Temple's bound for an excited level of the bare nuclei of BeH₃⁻ with one electron, BeH₃⁶⁺

Nucleus 1 (charge 4) is at (0,0,0); nuclei 2–4 (charge 1) are at height z = 0, 2.7 from the z axis, at azimuths 0°, 120° and 240°. They are held fixed. An electron in ℝ³, at distances r₁, …, r₄ from them, has H = −½Δ − 4/r₁ − 1/r₂ − 1/r₃ − 1/r₄ in atomic units. We enclose the lowest level E that transforms like z under D₃h, about the centroid, from a trial function's mean ⟨H⟩ and variance σ².

Bounds are rounded outwards (lower ones down, upper ones up), and gaps come from the printed numbers. Each basis's ⟨H⟩ and Eckart's numerator are rounded up, and ρ and Eckart's denominator down.

The point group D₃h makes the sites within {2–4} equivalent. The distances, which the sums use unrounded, are
site | to 1 | to 2 | to 3 | to 4 | others' charge/distance, summed
1 | 0 | 2.7 | 2.7 | 2.7 | 1.11
2 | 2.7 | 0 | 4.68 | 4.68 | 1.91

All trial functions below have E's symmetry. If ρ is at most the next level of that symmetry, then ⟨(H−E)(H−ρ)⟩ ≥ 0, so E ≥ ⟨H⟩ − σ²/(ρ − ⟨H⟩) once ⟨H⟩ < ρ. Birman–Schwinger with N Sturmian shells on each of the 4 sites and a bounded tail certifies these floors under the first three such levels:
N | lowest | second | third | time
2 | −4.51 | −3.13 | −2.73 | 10 ms
4 | −3.42 | −2.05 | −1.51 | 10 ms
6 | −3.16 | −1.86 | −1.33 | 10 ms
8 | −3.10 | −1.80 | −1.30 | 20 ms
12 | −3.07 | −1.77 | −1.30 | 90 ms
20 | −3.059 | −1.758 | −1.294 | 3.6 s
So take ρ = −1.76.

Now give each site Gaussians with exponents 0.04×2.5ʲ, j = 0–16 for p, 0–7 for d and 2–5 for f, and keep their combinations of that symmetry; the interval integrals take 2.0 s. Temple uses the Ritz vector, and Lehmann's bound is Temple's maximized over the basis, which grows in j or in angular momentum, whichever gives the smaller σ². The split is the percentage of σ² within 0.06 of a site, from 0.06 to 0.6, and beyond 0.6 (uncertified).
basis | size | ⟨H⟩ | σ² ≤ | split | Temple | Lehmann | its gap/(−E)
p, j≤4 | 10 | −3.0137 | 0.652 | 1/83/16 | −3.534 | −3.088 | 2.4%
p, j≤6 | 14 | −3.0556 | 0.115 | 15/81/4 | −3.145 | −3.083 | 0.90%
p, j≤8 | 18 | −3.05648 | 0.0125 | 57/20/23 | −3.0662 | −3.0651 | 0.28%
p, j≤11 | 24 | −3.05648 | 0.00318 | 6/2/92 | −3.0590 | −3.0587 | 0.073%
pd, j≤11 | 32 | −3.05693 | 0.00219 | 8/2/90 | −3.0587 | −3.0585 | 0.051%
pdf, j≤11 | 44 | −3.057334 | 0.000689 | 27/6/67 | −3.05787 | −3.05777 | 0.014%
pdf, j≤16 | 54 | −3.057334 | 0.000511 | 2/7/91 | −3.05773 | −3.05765 | 0.010%
In the last row Temple's bound is 0.000511/1.30 ≈ 0.00039 under ⟨H⟩, and beats the Sturmian floor −3.059.

Raising the top exponent from 9.8 to 61 divides σ² by 9.2 and lifts Temple's bound by 0.079, while the unrounded ⟨H⟩ moves by 0.0008. In the row p, j≤4, Lehmann's vector cuts Temple's error, measured from −3.057334, 16-fold although only 38% of it is the wanted state; 61% is the last row's second Ritz state, at −1.75.

Leaving out some of the 54 functions moves the two unrounded bounds as follows:
left out | ⟨H⟩ rises by | Lehmann falls by
j>8 | 9.3×10⁻⁶ | 0.0041
exponents up to 0.1 | 1.8×10⁻⁵ | 1.0×10⁻⁵
d | 0.00015 | 0.00028
f | 0.00040 | 0.00066
those on {1} | 0.66 | 0.033
those on {2–4} | 0.00035 | 0.00042

The second level's floor from N = 2, −3.13, is under E itself and can't serve as ρ. With ρ = −2.05 from N = 4, Temple's last gap would be 0.00051 in place of 0.00039. Lehmann's method with two levels under ρ = −1.3 gives E ≥ −3.05758. Its floor for the second level of this symmetry, with the second Ritz value, puts that level in [−1.7567, −1.7549], which is [1.3006, 1.3027] above E. By Eckart's inequality, at most (⟨H⟩ − E)/(ρ − E) ≤ 0.00025/1.29 ≤ 0.00020 of the last Ritz vector's squared norm lies outside the true state. Altogether −3.05758 ≤ E ≤ −3.057334.